Slowest relaxation of a stirred mixture of 4 species

N particles react by
2A ⇌ B + D, k = 3 forward, 1 back
A + B ⇌ A + C, k = 1 forward, 1 back
A + D ⇌ 2C, k = 1 forward, 3 back
A + D ⇌ 2D, k = 3 forward, 1 back
B + C ⇌ B + D, k = 6 forward, 2 back
2C ⇌ C + D, k = 6 forward, 2 back
at rates k·nn′/N, or k·n(n − 1)/N for like reactants. Bound the master equation's least nonzero decay rate Δ, over all compositions, as N → ∞.

All bounds are rounded outwards (lower ones down, upper ones up). The percentage width comes from the printed bounds.

Write dp/dt = −Hp/N. Detailed balance holds at A:B:C:D = 1:1:1:3, so H is similar to a sum of positive terms hᵢⱼ, one for each pair of particles. Two particles: H = [[6,0,−1], [0,6,−2], [−6,−6,3]] on AA,BC,BD; H = [[1,−1], [−1,1]] on AB,AC; H = [[4,−6,0,−2], [−1,18,−2,0], [0,−12,2,0], [−3,0,0,2]] on AD,CC,CD,DD; and H = 0 on any other pair. So a pair term has norm at most 19.743.

Upper bounds. The fractions obey a′ = −6a² − 4ad + 2bd + 3c² + d², b′ = 3a² − ab + ac − bd, c′ = ab − ac + 2ad − 6bc + 2bd − 12c² + 2cd, d′ = 3a² + 2ad + 6bc − 3bd + 9c² − 2cd − d². Near an equilibrium, linear observables are eigenfunctions up to an error of order 1/√N, so each nonzero eigenvalue x of the linearized dynamics is at least Δ. Among the species present, its matrix is minus the Jacobian. For absent species it is instead minus the rate matrix of one such particle in that background, which counts as lost when a reaction leaves two of them. For example, by composition A:B:C:D,
0:1:0:0 has [[1,0,0,0], [0,0,0,0], [0,0,6,−2], [0,0,−6,3]], x(x − 1)(x² − 9x + 6) = 0, so Δ ≤ (9 − √57)/2 ≤ 0.7251.
1:1:1:3 has [[24,−6,−6,−4], [−6,4,−1,1], [−6,−1,25,−6], [−12,3,−18,9]]/6, x(12x³ − 124x² + 347x − 140) = 0, so Δ ≤ 0.4829.

Lower bounds. H² sums products of pair terms that coincide (≥ 0), share one particle (T) or are disjoint (R ≥ 0). If T + tR ≥ κH for n particles and some fixed t, averaging over the n-subsets of N particles gives T + tR(n − 3)/(N − 3) ≥ κH(N − 2)/(n − 2). For large N the left side is at most H², so Δ ≥ κ/(n − 2).

Lower bounds on Δ as n grows. Knabe's version uses only the n-particle gap ε and the pair term's norm, and the other columns are κ/(n − 2):
n | largest matrix | gap ε of H ≥ | Knabe (ε − 19.743)/(n − 2) | t = 0 | t = 1 | t = 100 | seconds
3 | 19 | 0.255 | none | fails (≈ −4.5) | fails (≈ −4.5) | fails (≈ −4.5) | 0.02
4 | 34 | 0.6752 | none | fails (≈ −2.8) | fails (≈ −1.9) | fails (≈ −0.24) | 0.02
5 | 55 | 1.15 | none | fails (≈ −1.6) | fails (≈ −1.1) | 0.369 | 0.03
7 | 119 | 2.248 | none | fails (≈ −0.87) | fails (≈ −0.45) | 0.458 | 0.07
10 | 285 | 3.921 | none | fails (≈ −0.45) | fails (≈ −0.081) | 0.471 | 0.3

So 0.471 ≤ Δ ≤ 0.4829, a width of 2.5% of the upper bound. A worst state (uncertified) at n = 10, t = 100 has mean composition 15:23:15:47%, against 17:17:17:50% (100% in all before rounding) for the best equilibrium above.